Two-dimensional He⁺ in a harmonic well, odd in x and z: finding a lower bound with a short, complete proof

An electron moves in the xz plane at distance r from a charge 2 fixed at the origin, and at distance ρ from the z axis. A harmonic trap centred on the origin has frequency 4 along z and 0 across. E is the lowest level that is odd in x and z. In atomic units
  H = −∇²/2 + V, with V = 8z² − 2/r.
A large variational calculation gives E ≈ 4.93471 (computed), and the continuum for this symmetry starts at 6. The task is to prove a lower bound without a basis set, and to find an upper bound.

The configurations are 0 ≤ ρ ≤ r, and V = −2/r + 8r² − 8ρ². The lowest state is unique and has no nodes beyond those that its symmetry forces, so it is χ times a function of r and ρ², where χ = xz. As ∇²χ = 0, ∇²(χf) = χΔf, where Δf = ∇²f + 2∇χ·∇f/χ. Then, off the axis,
  |∇r|² = 1, |∇ρ|² = 1, ∇r·∇ρ = ρ/r, Δr = 5/r, Δρ = 2/ρ.

The local energy of φ = χ exp(−S) is
  W = Hφ/φ = V + ΔS/2 − |∇S|²/2.
For any state ψ of this form, integration by parts gives ⟨ψ|H − W|ψ⟩ = ∫|∇ψ − ψ∇φ/φ|²/2 ≥ 0, so E ≥ inf W (Barta's inequality). Here S must be finite inside the region. It may have cusps, but no kink across a line, which would add a delta function to W. To be checked by hand, the proof must be short, so allow at most 15 terms in the numerator of W minus a constant, as one fraction in r and ρ. Limits are for ε → 0⁺. Proved bounds are rounded outwards, the window comes from the printed bounds, and its percentage is rounded up.

A beam search adds simple terms to S one at a time, within that limit, with constants sized from the variational calculation. At each step it keeps up to three forms of S, judged by their gap to the computed E and the length of the numerator, and in all it tries about 50. The steps below retrace the winning form, and show in hindsight that all but the last fall short of the final bound. Each new term is compared with others that are picked afterwards, from those that do clearly worse, or from the best few of those that are too long for the search.

Start with S = αr, for which
  W = (5α − 4)/(2r) − α²/2 + 8r² − 8ρ².
A search over simple configurations finds one that bounds inf W from above.
  At r = 1/ε, ρ = 1/ε (far away, perpendicular to the axis), W tends to W₁ = −α²/2.
So inf W ≤ W₁ = −α²/2. Whatever the coefficients, that is at most 0.

Some candidates for a term βf, with all the coefficients optimized (computed):
  f | terms in the numerator | best β | inf W
  ρ⁴/(1 + r)³ | 32 | −5.7 | 0.0
  r/(5 + ρ²) | 19 | 28 | −0.1
  r² − ρ² | 6 | 1.6 | 4.2
  ρ⁶/r⁵ | 9 | −1.0 | −0.2
  ρ⁴/r³ | 9 | −1.1 | −0.2
  ρ²/r | 7 | no gain (meaning under about 1% of what is left to gain)
The winning form has f = r² − ρ², for which Δf = 6, so that S = αr + β(r² − ρ²) and
  W = (5α − 4)/(2r) + 3β + 8r² − 2(β² + 4)ρ² − (α + 2βr)²/2 + 2βρ²(α + 2βr)/r.
A search over simple configurations finds a few that bound inf W from above.
  At r = 1, ρ = 0.5 (at 30° to the axis), W is W₁ = −α²/2 − 3αβ/2 − 3β²/2 + 5α/2 + 3β + 4.
  At r = 0.5, ρ = 0 (along the axis), W is W₂ = −α²/2 − αβ − β²/2 + 5α + 3β − 2.
  At r = 1/ε, ρ = 1/ε (far away, perpendicular to the axis), W tends to W₃ = 3β − α²/2.
So inf W ≤ 7W₁/20 + 3W₂/10 + 7W₃/20 = −α²/2 − 33αβ/40 − 27β²/40 + 19α/8 + 3β + 4/5, which is concave. Whatever the coefficients, that is at most 4.43.

Some candidates for a term γf, with all the coefficients optimized (computed):
  f | terms in the numerator | best γ | inf W
  (r² − ρ²)/(3 + r)² | 22 | −6.4 | 4.70
  (r² − ρ²)/(3 + r²) | 25 | −1.3 | 4.69
  ρ²/r | 10 | 0.24 | 4.65
  ρ⁴/r³ | 13 | −0.056 | 4.24
  ln(3 + r) | 10 | 1.1 | 4.26
The winning form has f = ρ²/r, for which Δf = 6/r − 7ρ²/r³, so that S = αr + β(r² − ρ²) + γρ²/r and
  W = (5α + 6γ − 4)/(2r) − 7γρ²/(2r³) + 3β + 8r² − 8ρ² − (α − γρ²/r² + 2βr)²/2 − (2γρ/r − 2βρ)²/2 − ρ(2γρ/r − 2βρ)(α − γρ²/r² + 2βr)/r.
A search over simple configurations finds a few that bound inf W from above.
  At r = ε, ρ = ε (at the origin, perpendicular to the axis), εW tends to C₁ = 5α/2 − γ/2 − 2, which must not be negative.
  At r = 1/ε, ρ = 1/ε (far away, perpendicular to the axis), W tends to W₁ = −α²/2 − αγ − γ²/2 + 3β.
  At r = 1, ρ = 0 (along the axis), W is W₂ = −α²/2 − 2αβ − 2β² + 5α/2 + 3β + 3γ + 6.
So inf W ≤ 2W₁/3 + W₂/3 + 5C₁/9 = −α²/2 − 2αβ/3 − 2αγ/3 − 2β²/3 − γ²/3 + 20α/9 + 3β + 13γ/18 + 8/9 = 2011/432 − (9α + 6β + 6γ − 20)²/162 − (24β − 12γ − 41)²/1296. Whatever the coefficients, that is at most 4.66.

Some candidates for a term δf, with all the coefficients optimized (computed):
  f | terms in the numerator | best δ | inf W
  ρ⁴/(r³(2 + r)) | 31 | −0.27 | 4.787
  ρ⁴/r³ | 14 | −0.090 | 4.787
  (r² − ρ²)²/(1 + r)² | 37 | −0.22 | 4.807
  (r² − ρ²)²/r² | 14 | −0.067 | 4.810
The winning form has f = (r² − ρ²)²/r², for which Δf = 20ρ²/r² − 20ρ⁴/r⁴, so that S = αr + β(r² − ρ²) + γρ²/r + δ(r² − ρ²)²/r².
The optimum has α ≈ 0.865, β ≈ 1.85, γ ≈ 0.324 and δ ≈ −0.0669. To leave room to round the coefficients, aim for E ≥ 4.8. No short proof of that is found, nor of E ≥ 4.76, so settle for E ≥ 4.74. The best bound proved along the way is E ≥ 4.8, with S = 43r/50 + 183(r² − ρ²)/100 + 3ρ²/(10r) − 3(r² − ρ²)²/(50r²), but its proof is not short enough to check by hand.

Round the coefficients to fractions one at a time, optimizing the rest again. Repeat with larger denominators, and keep the shortest proof found. With S = 7r/8 + 11(r² − ρ²)/6 + ρ²/(3r) − (r² − ρ²)²/(12r²),
  ∂S/∂r = (r² − ρ²)²/(6r³) − (r² − ρ²)/(3r) + 7/8 − ρ²/(3r²) + 11r/3
  ∂S/∂ρ = ρ(r² − ρ²)/(3r²) + 2ρ/(3r) − 11ρ/3
  ΔS = 51/(8r) − 7ρ²/(3r³) + 11 − 5ρ²/(3r²) + 5ρ⁴/(3r⁴)
Multiply W − 4.74 by D = 28800r⁶, which is positive, one part at a time:
  D(V − 4.74) = −57600r⁵ − 136512r⁶ + 230400r⁸ − 230400r⁶ρ²
  DΔS/2 = 91800r⁵ − 33600r³ρ² + 158400r⁶ − 24000r⁴ρ² + 24000r²ρ⁴
  D|∇S|²/2 = 25(21r³ − 8rρ² + 84r⁴ + 4ρ⁴)² − 400ρ²(21r³ − 8rρ² + 84r⁴ + 4ρ⁴)(−2r + 10r² + ρ²) + 1600r²ρ²(−2r + 10r² + ρ²)²
    = 11025r⁶ + 14800r⁴ρ² − 4800r²ρ⁴ + 88200r⁷ − 114400r⁵ρ² + 21400r³ρ⁴ + 4800rρ⁶ + 176400r⁸ − 176000r⁶ρ² + 15200r⁴ρ⁴ − 14400r²ρ⁶ − 1200ρ⁸
  N = D(W − 4.74) = 34200r⁵ − 33600r³ρ² + 10863r⁶ − 38800r⁴ρ² + 28800r²ρ⁴ − 88200r⁷ + 114400r⁵ρ² − 21400r³ρ⁴ − 4800rρ⁶ + 54000r⁸ − 54400r⁶ρ² − 15200r⁴ρ⁴ + 14400r²ρ⁶ + 1200ρ⁸
Put ρ = rv, with r ≥ 0 and 0 ≤ v ≤ 1. Then
  N = r⁵N₁
  N₁ = 34200 + 10863r − 88200r² − 33600v² + 54000r³ − 38800rv² + 114400r²v² − 54400r³v² + 28800rv⁴ − 21400r²v⁴ − 15200r³v⁴ − 4800r²v⁶ + 14400r³v⁶ + 1200r³v⁸
    = (1 − r)²(1 − v²)(9541 + 36000r) + 17375r(1 − r)²(1 − v²)² + v²(1 − 4r + 4rv²)²(1157 + 6904r)/8 + 781(1 − v²)(5 − 3r)² + 5134(1 − rv²)²(1 − v²) + 800r³v²(1 − v²) + r²(1 − v²)³(7920 + 4651rv² + 2317rv⁴)/4 + r³(1 − v⁴)²(2500 + 2317v²)/4 + 3643v²/8
In the final forms, every term is a product of squares and of factors that are nonnegative in the allowed ranges, so W ≥ 4.74 everywhere, and E ≥ 4.74.

For an upper bound, try ψ = χP exp(−S), with S = αr and P a polynomial. With the parameters optimized (computed), a constant polynomial gives 6.658. Add up to three more terms, one at a time, for as long as each closes at least 5% of the gap to the computed E and leaves the working short.
For the first of them, eight candidates are tried. The best, and a few of those that do clearly worse, would give:
  rρ²: 5.646
  ρ²: 5.667
  r²: 6.195
  r² − ρ²: 6.033
Keep rρ².
The other seven are tried for the next term, and are listed in the same way:
  r: 5.508
  ρ⁴: 5.547
  r³: 5.626
Keep r.
The other six are tried for the next term, and are listed in the same way:
  r³: 5.416
  r² − ρ²: 5.447
  ρ⁴: 5.279
Keep ρ⁴.

Take S = 5r and P = 1 + 2rρ² − 8r − 20ρ⁴. By the variational principle E ≤ ⟨WP² + |∇P|²/2⟩/⟨P²⟩, where ⟨X⟩ is the mean of X with weight |χ|² exp(−2S). Here
  W = V + ΔS/2 − |∇S|²/2 = 21/(2r) − 25/2 + 8r² − 8ρ²
  P² = 1 − 16r + 64r² + 4rρ² − 32r²ρ² − 40ρ⁴ + 320rρ⁴ + 4r²ρ⁴ − 80rρ⁶ + 400ρ⁸
  |∇P|²/2 = 32 − 48ρ² + 640ρ⁴/r + 8r²ρ² + 10ρ⁴ − 320rρ⁴ − 160ρ⁶/r + 3200ρ⁶
Averaged over directions with weight |χ|², ρ² → r²/2, ρ⁴ → 5r⁴/16, ρ⁶ → 7r⁶/32, ρ⁸ → 21r⁸/128 and ρ¹⁰ → 33r¹⁰/256. The radial integral has the weight r⁵, with r from 0 to ∞. Every integrand is then a polynomial times an exponential, and ∫rⁿ exp(−kr) = n!/kⁿ⁺¹.
With the exact means, ⟨P²⟩ ≈ 68.058 and ⟨WP² + |∇P|²/2⟩ ≈ 360.45, which proves E ≤ 5.297.

Together, 4.74 ≤ E ≤ 5.297, a window of 0.557. The continuum for this symmetry starts at 6, so the state is bound, and the window is at most 80% of its binding energy.